Three-index conditions on a few orbitals: H₃PF⁺, (8e, 8o)

The model geometry is C3v, with these bond lengths in Å: P–F 1.55; each P–H 1.40. Angle: H1–P–H2 110°. H is the Coulomb Hamiltonian of 8 electrons in the 8 natural orbitals of a ¹A′ CASSCF/cc-pVDZ solution, with 9 inner orbitals (7 a′, 2 a″) kept full. This finite model is defined by its integrals in double precision, and its lower bounds say nothing about the continuum.

Orbitals (Cs labels; main atomic weights):
1 (a′): σ(P–F, P–H); P 3s 56%, H 1s 26%
2 (a′): σ(P–F); F 2p 62%, P 3p 22%
3 (a′): σ(P–H1); P 3p 46%, H1 1s 33%
4 (a″): σ(P–H2, P–H3); H2/H3 1s 50%, P 3p 46%
5 (a′): σ*(P–F, P–H); H 1s 47%, P 3s 38%
6 (a′): σ*(P–H1); P 3p 44%, H1 1s 32%
7 (a″): σ*(P–H2, P–H3); H2/H3 1s 48%, P 3p 44%
8 (a′): σ*(P–F); P 3p 49%, H 1s 12%, non-valence 25%

The determinant Φ with occupations |22220000⟩ lies at −441.6428 hartree. E is H's lowest singlet eigenvalue, in millihartree (mEh) from there, and −E will be called the correlation energy. On which orbitals must T1 and T2′ be imposed to mend the DQG lower bound?

Energy bounds are rounded outwards (lower ones down, upper ones up). The gaps and percentages that follow come from the printed numbers.

⟨H⟩ is linear in the one- and two-electron density matrices (the moments), so its minimum under conditions that every state obeys is a lower bound, here certified in interval arithmetic. The minimizing moments are called the optimum. With annihilators a, occupations n = a†a and their total N, ⟨B†B⟩ ≥ 0 for any linear combination B of monomials aa (D), a†a† (Q) or a†a (G). For aaa (T1) or a†aa (T2), the three-electron terms cancel in ⟨B†B + BB†⟩ ≥ 0. T2′ is ⟨B†B + CC†⟩ ≥ 0, where C is of type a†aa and B adds single annihilators to it. The moments are spin-invariant, and obey the sum rules ⟨X(N − 8)⟩ = ⟨XS_z⟩ = 0 for X = 1 or a†a.

Full CI (924 ¹A′ functions) gives a state Ψ with the leading weights |22220000⟩ 0.961, |22020200⟩ 0.0032, |22200020⟩ 0.0032, |20220002⟩ 0.0032, |12121100⟩ 0.0029, |12211010⟩ 0.0029 and occupations 1.987, 1.979, 1.977, 1.977, 0.028, 0.017, 0.017, 0.016. Ψ proves E ≤ −67.8849 and is numerically exact, so a lower bound's gap to that is its own slack. DQG gives E ≥ −77.81 in 0.2 s, a gap of 9.9251 mEh, or 15% of the correlation energy.

Restricted to k orbitals, T1 and T2′ are matrices with one row for each operator, or k(2k² − k + 1) spin-adapted rows. The DQG optimum, with (uncertified) occupations 1.980, 1.978, 1.976, 1.976, 0.028, 0.022, 0.022, 0.018, violates them by over 10⁻⁵ on 8 of the 28 pairs, 34 of the 56 triples and 66 of the 70 quadruples of orbitals. An eigenvalue is the least value of a condition's mean square over B with coefficients of norm 1. Each line below adds the conditions on one of the most violated sets to DQG, or on all sets of a size at once, as separate matrices.
orbitals | rows | lowest eigenvalue | E ≥ | DQG gap closed
{1,6} | 14 | −0.0013 | −77.80 | 0.1%
{1,7} | 14 | −0.0013 | −77.80 | 0.1%
{1,3,5} | 48 | −0.0026 | −77.60 | 2.1%
{1,3,7} | 48 | −0.0026 | −77.69 | 1.2%
{3,4,5} | 48 | −0.0025 | −77.72 | 0.9%
{1,3,5,6} | 116 | −0.0078 | −76.53 | 13%
{1,4,5,7} | 116 | −0.0069 | −76.94 | 8.8%
{1,2,5,8} | 116 | −0.0062 | −75.57 | 23%
{1,3,4,6} | 116 | −0.0040 | −77.49 | 3.2%
all pairs | 392 | – | −77.66 | 1.5%
all triples | 2688 | – | −76.79 | 10%
all quadruples | 8120 | – | −74.08 | 38%

Now grow the best of those quadruples, 1 [σ(P–F, P–H)], 2 [σ(P–F)], 5 [σ*(P–F, P–H)] and 8 [σ*(P–F)], by adding each time the orbital that exposes the lowest eigenvalue. The DQG optimum violates T1 on the set. Take B₁ = a₈↓a₈↑a₅↑ and B₂ = a₈↑a₂↑a₁↓ (braces are anticommutators).
rounded mean of | Ψ | DQG
{B₁†, B₁} = n₅↑n₈↑n₈↓ + (1−n₅↑)(1−n₈↑)(1−n₈↓) = 1 − n₅↑ − n₈↑ − n₈↓ + n₅↑n₈↑ + n₅↑n₈↓ + n₈↑n₈↓ | 0.9769 | 0.9815
{B₂†, B₂} = n₁↓n₂↑n₈↑ + (1−n₁↓)(1−n₂↑)(1−n₈↑) | 0.0023 | −0.0001
{B₁†, B₂} = −[n₈↑ + (1−n₈↑)]a†₅↑a†₈↓a₂↑a₁↓ = −a†₅↑a†₈↓a₂↑a₁↓ | −0.0192 | −0.0276
The last column's −0.0001 for B₂ is already impossible, and the cross term makes it worse. For B = B₁ + 22B₂, ⟨B†B + BB†⟩ = 0.9815 − 484×0.0001 − 44×0.0276 = −0.2813, against 1.2453 in Ψ.
The DQG optimum violates T2′ on the set. For B = a†₁↓a₅↑a₁↑, {B†, B} = n₁↑(1−n₁↓)n₅↑ + (1−n₁↑)n₁↓(1−n₅↑) = n₁↓ − n₁↑n₁↓ + n₁↑n₅↑ − n₁↓n₅↑ has the mean 0.0036 in Ψ, but −0.0012 in that optimum. With 116 rows on {1,2,5,8} (0.3 s), E ≥ −75.57: 23% of the DQG gap is closed.

Adding orbital 3, 4, 6 or 7 would expose an eigenvalue of −0.0022, −0.0013, −0.0022 or −0.0018, so 6 [σ*(P–H1)] is next. The previous optimum violates T1 on the enlarged set. Take B₁ = a₆↑a₅↑a₂↓, B₂ = a₈↑a₆↑a₂↓, B₃ = a₆↑a₅↑a₁↓ and B₄ = a₈↑a₆↑a₁↓.
rounded mean of | Ψ | optimum
{B₁†, B₁} = n₂↓n₅↑n₆↑ + (1−n₂↓)(1−n₅↑)(1−n₆↑) = 1 − n₂↓ − n₅↑ − n₆↑ + n₂↓n₅↑ + n₂↓n₆↑ + n₅↑n₆↑ | 0.00588 | 0.00796
{B₂†, B₂} = n₂↓n₆↑n₈↑ + (1−n₂↓)(1−n₆↑)(1−n₈↑) | 0.00440 | 0.00442
{B₃†, B₃} = n₁↓n₅↑n₆↑ + (1−n₁↓)(1−n₅↑)(1−n₆↑) | 0.00290 | 0.00300
{B₄†, B₄} = n₁↓n₆↑n₈↑ + (1−n₁↓)(1−n₆↑)(1−n₈↑) | 0.00375 | 0.00216
{B₁†, B₂} = −[n₂↓n₆↑ − (1−n₂↓)(1−n₆↑)]a†₅↑a₈↑ = (1 − n₂↓ − n₆↑)a†₅↑a₈↑ | −0.00360 | −0.00447
{B₁†, B₃} = [n₅↑n₆↑ − (1−n₅↑)(1−n₆↑)]a†₂↓a₁↓ = −(1 − n₅↑ − n₆↑)a†₂↓a₁↓ | −0.00062 | −0.00086
{B₁†, B₄} = −[n₆↑ + (1−n₆↑)]a†₂↓a†₅↑a₈↑a₁↓ = −a†₂↓a†₅↑a₈↑a₁↓ | 0.00207 | 0.00211
{B₂†, B₃} = −[n₆↑ + (1−n₆↑)]a†₂↓a†₈↑a₅↑a₁↓ = −a†₂↓a†₈↑a₅↑a₁↓ | 0.00199 | 0.00225
{B₂†, B₄} = [n₆↑n₈↑ − (1−n₆↑)(1−n₈↑)]a†₂↓a₁↓ = −(1 − n₆↑ − n₈↑)a†₂↓a₁↓ | 0.00064 | 0.00034
{B₃†, B₄} = −[n₁↓n₆↑ − (1−n₁↓)(1−n₆↑)]a†₅↑a₈↑ = (1 − n₁↓ − n₆↑)a†₅↑a₈↑ | 0.00028 | −0.00055
For B = 2B₁ + 3B₂ − 2B₃ − 3B₄, the last column gives ⟨B†B + BB†⟩ = 4×0.00796 + 9×0.00442 + 4×0.00300 + 9×0.00216 − 12×0.00447 + 8×0.00086 − 12×0.00211 − 12×0.00225 − 18×0.00034 − 12×0.00055 = −0.00874, against 0.01335 in Ψ.
The previous optimum violates T2′ on the enlarged set. Take B₁ = a†₁↓a₈↑a₂↑, B₂ = a†₁↓a₅↑a₁↑ and B₃ = a†₆↓a₆↑a₅↑, with {B₁†, B₃} = 0.
rounded mean of | Ψ | optimum
{B₁†, B₁} = (1−n₁↓)n₂↑n₈↑ + n₁↓(1−n₂↑)(1−n₈↑) = n₁↓ − n₁↓n₂↑ − n₁↓n₈↑ + n₂↑n₈↑ | 0.00450 | 0.00412
{B₂†, B₂} = n₁↑(1−n₁↓)n₅↑ + (1−n₁↑)n₁↓(1−n₅↑) | 0.00356 | 0.00128
{B₃†, B₃} = n₅↑n₆↑(1−n₆↓) + (1−n₅↑)(1−n₆↑)n₆↓ | 0.00172 | 0.00089
{B₁†, B₂} = [(1−n₁↓) + n₁↓]a†₂↑a†₈↑a₅↑a₁↑ = a†₂↑a†₈↑a₅↑a₁↑ | −0.00172 | −0.00188
{B₂†, B₃} = −[n₅↑ + (1−n₅↑)]a†₁↑a†₆↓a₆↑a₁↓ = −a†₁↑a†₆↓a₆↑a₁↓ | −0.00035 | −0.00122
For B = B₁ + 2B₂ + 2B₃, the last column gives ⟨B†B + BB†⟩ = 0.00412 + 4×0.00128 + 4×0.00089 − 4×0.00188 − 8×0.00122 = −0.00448, against 0.01594 in Ψ. With 230 rows on {1,2,5,6,8} (0.5 s), E ≥ −75.17: 27% of the DQG gap is closed.

Adding orbital 3, 4 or 7 would expose an eigenvalue of −0.0057, −0.0029 or −0.0026, so 3 [σ(P–H1)] is next. The previous optimum violates T1 on the enlarged set. Take B₁ = a₆↑a₅↓a₅↑, B₂ = a₆↑a₁↓a₁↑ and B₃ = a₆↑a₃↓a₃↑.
rounded mean of | Ψ | optimum
{B₁†, B₁} = n₅↑n₅↓n₆↑ + (1−n₅↑)(1−n₅↓)(1−n₆↑) = 1 − n₅↑ − n₅↓ − n₆↑ + n₅↑n₅↓ + n₅↑n₆↑ + n₅↓n₆↑ | 0.9716 | 0.9768
{B₂†, B₂} = n₁↑n₁↓n₆↑ + (1−n₁↑)(1−n₁↓)(1−n₆↑) | 0.0077 | 0.0059
{B₃†, B₃} = n₃↑n₃↓n₆↑ + (1−n₃↑)(1−n₃↓)(1−n₆↑) | 0.0045 | 0.0022
{B₁†, B₂} = [n₆↑ + (1−n₆↑)]a†₅↑a†₅↓a₁↓a₁↑ = a†₅↑a†₅↓a₁↓a₁↑ | −0.0260 | −0.0094
{B₁†, B₃} = [n₆↑ + (1−n₆↑)]a†₅↑a†₅↓a₃↓a₃↑ = a†₅↑a†₅↓a₃↓a₃↑ | −0.0397 | −0.0421
{B₂†, B₃} = [n₆↑ + (1−n₆↑)]a†₁↑a†₁↓a₃↓a₃↑ = a†₁↑a†₁↓a₃↓a₃↑ | 0.0026 | 0.0033
For B = B₁ − 7B₂ + 17B₃, the last column gives ⟨B†B + BB†⟩ = 0.9768 + 49×0.0059 + 289×0.0022 + 14×0.0094 − 34×0.0421 − 238×0.0033 = −0.1835, against 1.0448 in Ψ.
The previous optimum violates T2′ on the enlarged set. Take B₁ = a†₃↓a₆↑a₅↑, B₂ = a†₅↓a₆↑a₁↑, B₃ = a†₆↓a₆↑a₃↑ and B₄ = a†₅↓a₆↑a₃↑.
rounded mean of | Ψ | optimum
{B₁†, B₁} = (1−n₃↓)n₅↑n₆↑ + n₃↓(1−n₅↑)(1−n₆↑) = n₃↓ − n₃↓n₅↑ − n₃↓n₆↑ + n₅↑n₆↑ | 0.97530 | 0.98088
{B₂†, B₂} = n₁↑(1−n₅↓)n₆↑ + (1−n₁↑)n₅↓(1−n₆↑) | 0.00678 | 0.00395
{B₃†, B₃} = n₃↑n₆↑(1−n₆↓) + (1−n₃↑)(1−n₆↑)n₆↓ | 0.00390 | 0.00307
{B₄†, B₄} = n₃↑(1−n₅↓)n₆↑ + (1−n₃↑)n₅↓(1−n₆↑) | 0.00401 | 0.00263
{B₁†, B₂} = −[n₆↑ + (1−n₆↑)]a†₅↑a†₅↓a₃↓a₁↑ = −a†₅↑a†₅↓a₃↓a₁↑ | 0.00000 | −0.00339
{B₁†, B₃} = −[n₆↑ + (1−n₆↑)]a†₅↑a†₆↓a₃↓a₃↑ = −a†₅↑a†₆↓a₃↓a₃↑ | −0.02192 | −0.02670
{B₁†, B₄} = −[n₆↑ + (1−n₆↑)]a†₅↑a†₅↓a₃↓a₃↑ = −a†₅↑a†₅↓a₃↓a₃↑ | 0.03972 | 0.04205
{B₂†, B₃} = −[n₆↑ + (1−n₆↑)]a†₁↑a†₆↓a₅↓a₃↑ = −a†₁↑a†₆↓a₅↓a₃↑ | 0.00258 | 0.00288
{B₂†, B₄} = [(1−n₅↓)n₆↑ − n₅↓(1−n₆↑)]a†₁↑a₃↑ = −(n₅↓ − n₆↑)a†₁↑a₃↑ | 0.00098 | −0.00087
{B₃†, B₄} = −[n₃↑n₆↑ − (1−n₃↑)(1−n₆↑)]a†₅↓a₆↓ = (1 − n₃↑ − n₆↑)a†₅↓a₆↓ | −0.00067 | −0.00048
For B = B₁ − 9B₂ + 12B₃ − 11B₄, the last column gives ⟨B†B + BB†⟩ = 0.98088 + 81×0.00395 + 144×0.00307 + 121×0.00263 + 18×0.00339 − 24×0.02670 − 22×0.04205 − 216×0.00288 − 198×0.00087 + 264×0.00048 = −0.11136, against 0.98501 in Ψ. With 402 rows on {1,2,3,5,6,8} (1.3 s), E ≥ −72.13: 57% of the DQG gap is closed.

Adding orbital 4 or 7 would expose an eigenvalue of −0.0026 or −0.0032, so 7 [σ*(P–H2, P–H3)] is next. With 644 rows on {1,2,3,5,6,7,8} (1.9 s), E ≥ −70.70: 72% of the DQG gap is closed.

Orbital 4 [σ(P–H2, P–H3)] comes last. With 968 rows on {1,2,3,4,5,6,7,8} (4.5 s), E ≥ −67.9376: 99.5% of the DQG gap is closed, and 0.0527 mEh (0.078% of the correlation energy) is left.

Leaving one orbital out loses part of the full gain, from DQG to T1 and T2′ on all orbitals:
orbital | occupation in Ψ | E ≥ | share of the full gain lost
1 [σ(P–F, P–H)] | 1.987 | −72.49 | 46%
2 [σ(P–F)] | 1.979 | −71.05 | 32%
3 [σ(P–H1)] | 1.977 | −71.52 | 36%
4 [σ(P–H2, P–H3)] | 1.977 | −70.70 | 28%
5 [σ*(P–F, P–H)] | 0.028 | −71.77 | 39%
6 [σ*(P–H1)] | 0.017 | −71.68 | 38%
7 [σ*(P–H2, P–H3)] | 0.017 | −71.10 | 32%
8 [σ*(P–F)] | 0.016 | −71.11 | 32%

So 6 of the 8 orbitals, with 42% of the rows, bring 58% of what all 8 gain.